Contact forces on a line: energy bounds for AAABBB with masses 1 : 3

Particles on a continuous line, at zero total momentum, have H = Σpᵢ²/2mᵢ − Σgᵢⱼ δ(xᵢ − xⱼ), with ħ = 1, masses m_A = 1 and m_B = 3, and couplings g_AA = −1, g_AB = 3 and g_BB = 0. Like particles are bosons. Bound the bottom E of the spectrum of AAABBB, and test its stability.

Bounds given as decimals are rounded outwards (lower ones down, upper ones up), and decimal values of ε down. Percentages come from the printed numbers.

Pairs. If the kinetic energy is shared out as Σaᵢⱼpᵢⱼ², with pᵢⱼ conjugate to xᵢ − xⱼ, each attractive pair contributes at least −g²/4a. With μ the reduced mass, the naive a = 1/(10μ) drops the pairs' overall motion, and Hall and Post's a = (mᵢ + mⱼ)/(2μΣm) does not. Their optimized version also mixes spectators' momenta into each pᵢⱼ (particles are numbered alphabetically). Percentages are gaps to the best upper bound, relative to its size.
The attractive pairs AB get a = 2/15 and E ≥ 9 × (−135/8) = −1215/8 (267%), or a = 2/9 and E ≥ 9 × (−81/8) = −729/8 (120%). With p₁₄ = (p₁ − p₄)/2 − (95/482)(p₂ + p₃) − (24/241)(p₅ + p₆), the shares can be a = 0.34293, rounded down, and E ≥ −59.05 (43%).

Orderings. Cut space into the orderings of the particles, and split each contact's g into shares y and y′ for the two orderings that meet there. In one ordering, give the particles numbers u that step up by y from left to right. Completing the squares |∂ᵢΨ + 2mᵢuᵢΨ|², with Σmu shifted to 0, absorbs those shares and leaves the energy ε = −2[Σmu² − (Σmu)²/Σm], so E ≥ min ε. One choice is y = g/2. Another is Barta's, 2mᵢuᵢ = −∂ᵢ ln ψ for ψ = exp(−Σκᵢⱼ|xᵢ − xⱼ|) with κ = μg, and then ε is ψ's local energy. Mirror images are counted together.
Here κ = −1/2 (AA), 9/4 (AB) and 0 (BB).
ordering | ε for y = g/2 | 2mu from ψ | its ε
AAABBB | −11/2 | −23/4, −27/4, −31/4, 27/4, 27/4, 27/4 | −737/8
AABABB | −425/6 | −23/4, −27/4, 9/4, −13/4, 27/4, 27/4 | −485/8
AABBAB | −163/3 | −23/4, −27/4, 9/4, 9/4, 5/4, 27/4 | −395/8
AABBBA | −65/6 | −23/4, −27/4, 9/4, 9/4, 9/4, 23/4 | −467/8
ABAABB | −130/3 | −23/4, −9/4, −9/4, −13/4, 27/4, 27/4 | −323/8
ABABAB | −1233/8 | −23/4, −9/4, −9/4, 9/4, 5/4, 27/4 | −233/8
ABABBA | −585/8 | −23/4, −9/4, −9/4, 9/4, 9/4, 23/4 | −305/8
ABBAAB | −875/24 | −23/4, −9/4, −9/4, 9/4, 5/4, 27/4 | −233/8
BAAABB | −35/2 | −27/4, −5/4, −9/4, −13/4, 27/4, 27/4 | −251/8
BAABAB | −2459/24 | −27/4, −5/4, −9/4, 9/4, 5/4, 27/4 | −161/8
Halving is limited by ABABAB, where u = (0, 3/2, 3, 9/2, 6, 15/2) and E ≥ −2[1125/4 − (99/2)²/12] = −1233/8 (272%). Barta's choice is limited by AAABBB, and gives E ≥ −737/8 (123%).

Best shares. Maximizing min ε, with y + y′ ≥ g at each contact, is a convex problem, whose solution is rounded here. The last column compares its multipliers with the orderings' probabilities in the best one-term trial state, each rounded so that they add up to 1.
ordering | y | ε | probability
AAABBB | −0.5, −0.5, 3.55, 0, 0 | −42.87 | 0.079 / 0.050
AABABB | −0.5, 2.48, −0.55, 1.96, 0 | −42.63 | 0.091 / 0.071
AABBAB | −0.5, 2.8, 0, 1.04, 0.5 | −42.61 | 0.112 / 0.102
AABBBA | −0.5, 3.06, 0, 0, 2.5 | −42.72 | 0.183 / 0.159
ABAABB | 1.58, 0.52, −0.5, 2.31, 0 | −42.78 | 0.078 / 0.080
ABABAB | 1.8, 0.2, 1.11, 0.69, 0.71 | −43.05 | 0.099 / 0.116
ABABBA | 1.98, −0.06, 1.5, 0, 2.29 | −42.78 | 0.172 / 0.180
ABBAAB | 2.08, 0, 1.89, −0.5, 1.02 | −42.67 | 0.095 / 0.116
BAAABB | 1.42, −0.5, −0.5, 2.6, 0 | −42.87 | 0.040 / 0.052
BAABAB | 1.2, −0.5, 1.5, 0.4, 0.92 | −42.57 | 0.051 / 0.074
So E ≥ −43.05, and with six decimals in y, E ≥ −42.75 (3.3%, 0.1 s).

Upper bounds. The state exp(−Σ c × gap between neighbours) is continuous if each rate c depends only on the two groups that the gap separates, and an ordering then has weight Π1/c, as does its mirror image.
Barta's ψ has c = 23/4 (A|AABBB), 27/4 (B|AAABB), 25/2 (AA|ABBB), 8 (AB|AABB), 27/2 (BB|AAAB), 81/4 (AAA|BBB) and 41/4 (AAB|ABB), and the weighted mean of its ε gives E ≤ −38.95. Rates (5.4, 8.4, 11, 9.7, 14, 17, 12) give −40.92, and a sum of six such terms gives −41.38 (10 s).

Result. The same method bounds the fragments, whose energies are the break-up thresholds. For the whole cluster, −42.75 ≤ E ≤ −41.38. The thresholds obey E(AABBB) ≥ −28.48, E(AAABB) ≥ −22.75, E(AABB) + E(AB) ≥ −19.29 and E(ABB) + E(AAB) ≥ −14.04, and the rest are no lower than the last, so AAABBB is stable by at least 12.